Frustrating spins 1 on a pentagonal bipyramid

All 7 sites have spin s = 1. H = Σ J Sᵢ·Sⱼ over 15 bonds:
J = 1 on 1–5, 1–6, 2–6, 3–4, 3–6, 4–7, 5–7
J = x on 1–2, 1–7, 2–3, 2–7, 3–7, 4–5, 4–6, 5–6
As x rises from 0, bound the first point x* at which the ground state's total spin changes.

Bounds are rounded outwards (lower ones down, upper ones up), and the intercepts and slopes of the states' lines are rounded up. Percentages come from the printed bounds.

Write H = A + xB. For x ≤ 0, Lieb–Mattis applies to the sublattices {1,2,3,7} and {4,5,6}, of spins 4×1 = 4 and 3×1 = 3, so S = 1. Let E be the lowest energy with S = 1, and F that of the other 7 sectors. Certified diagonalization (<0.1 s) gives, at x = 0:
S | multiplets | energy ≥ | slope ⟨B⟩ ≤
0 | 36 | −8.582 | 2.727
1 | 91 | −9.555 | 6.736
2 | 105 | −8.476 | 6.454
3 | 84 | −6.755 | 6.267
4 | 49 | −4.294 | 6.669
The 3 sectors left out have energy ≥ −1.148.

Split B into solvable pieces, with S(…) summing spins:
  0.5 S(1,3)·S(2,7) ≥ −0.5×2×(2 + 1) = −3
  0.25 S(1,2,7)² ≥ 0; likewise S(2,3,7)²
  0.5 S(4,5,6)² ≥ 0
Pairs in several pieces get their full J: 2×0.5 = 1 on 1–2, 1–7, 2–7 (and pairs equivalent by symmetry). Subtract the squares' s(s+1) terms, 3×2 = 6. So B ≥ −3 − 6 = −9. By Weyl, F ≥ −8.582 − 9x while E's state at x = 0 gives E ≤ −9.554 + 6.736x, so x* ≥ 0.972/15.736 ≥ 0.0617.

E and F are concave, so they lie above their chords and below their states' lines ⟨A⟩ + x⟨B⟩. The spin holds while one of E's lines is under F's chords, and has changed once one of F's lines is under E's chords. A coarse scan first finds the spin changed at x = 0.5, so start there.
x = 0.5: E ≥ −7.928 with line −7.023 − 1.809x, and F ≥ −8.053 (S = 0) with line −7.299 − 1.505x.
  −9.554 + 6.736x minus F's chord is −0.972 at 0 and 1.867 at 0.5, so x* ≥ 0.5×0.972/2.839 ≥ 0.17.
  −7.299 − 1.505x minus E's chord is 2.256 at 0 and −0.1235 at 0.5, so x* ≤ 0.5×2.256/2.3795 ≤ 0.48.
x = 0.3: E ≥ −7.952 with line −8.75 + 2.665x, and F ≥ −7.995 (S = 0) with line −8.249 + 0.852x.
  −8.75 + 2.665x minus F's chord is −0.168 at 0 and 0.0445 at 0.3, so x* ≥ 0.3×0.168/0.2125 ≥ 0.237.
  −8.249 + 0.852x minus E's chord is 1.306 at 0 and −0.0414 at 0.3, so x* ≤ 0.3×1.306/1.3474 ≤ 0.291.
x = 0.25: E ≥ −8.119 with line −9.113 + 3.981x, and F ≥ −8.05 (S = 0) with line −8.378 + 1.317x.
  [0, 0.25] is safe: at worst, at 0.25, −8.117 < −8.050.
  −9.113 + 3.981x minus F's chord is −0.06775 at 0.25 and 0.0763 at 0.3, so x* ≥ 0.25 + 0.05×0.06775/0.14405 ≥ 0.2735.
  −8.249 + 0.852x minus E's chord is 0.083 at 0.25 and −0.0414 at 0.3, so x* ≤ 0.25 + 0.05×0.083/0.1244 ≤ 0.2834.
x = 0.28: E ≥ −8.0101 with line −8.9122 + 3.222x, and F ≥ −8.0136 (S = 0) with line −8.3063 + 1.0457x.
  −8.9122 + 3.222x minus F's chord is −0.0567 at 0.25 and 0.00356 at 0.28, so x* ≥ 0.25 + 0.03×0.0567/0.06026 ≥ 0.2782.
  −8.3063 + 1.0457x minus E's chord is 0.074125 at 0.25 and −0.003404 at 0.28, so x* ≤ 0.25 + 0.03×0.074125/0.077529 ≤ 0.2787.

So 0.2782 ≤ x* ≤ 0.2787. The width is 0.18% of the lower end, and Weyl's bound reached 22% of that end. To first order in x, S = 0 would cross at (−8.582 + 9.555)/(6.736 − 2.727) ≈ 0.243. Classical spins start to cant near 0.164. Further diagonalization finds a ground state with S = 0 at x = 0.28, 0.5, 1, 1.5, 2, 3, 5 and 10.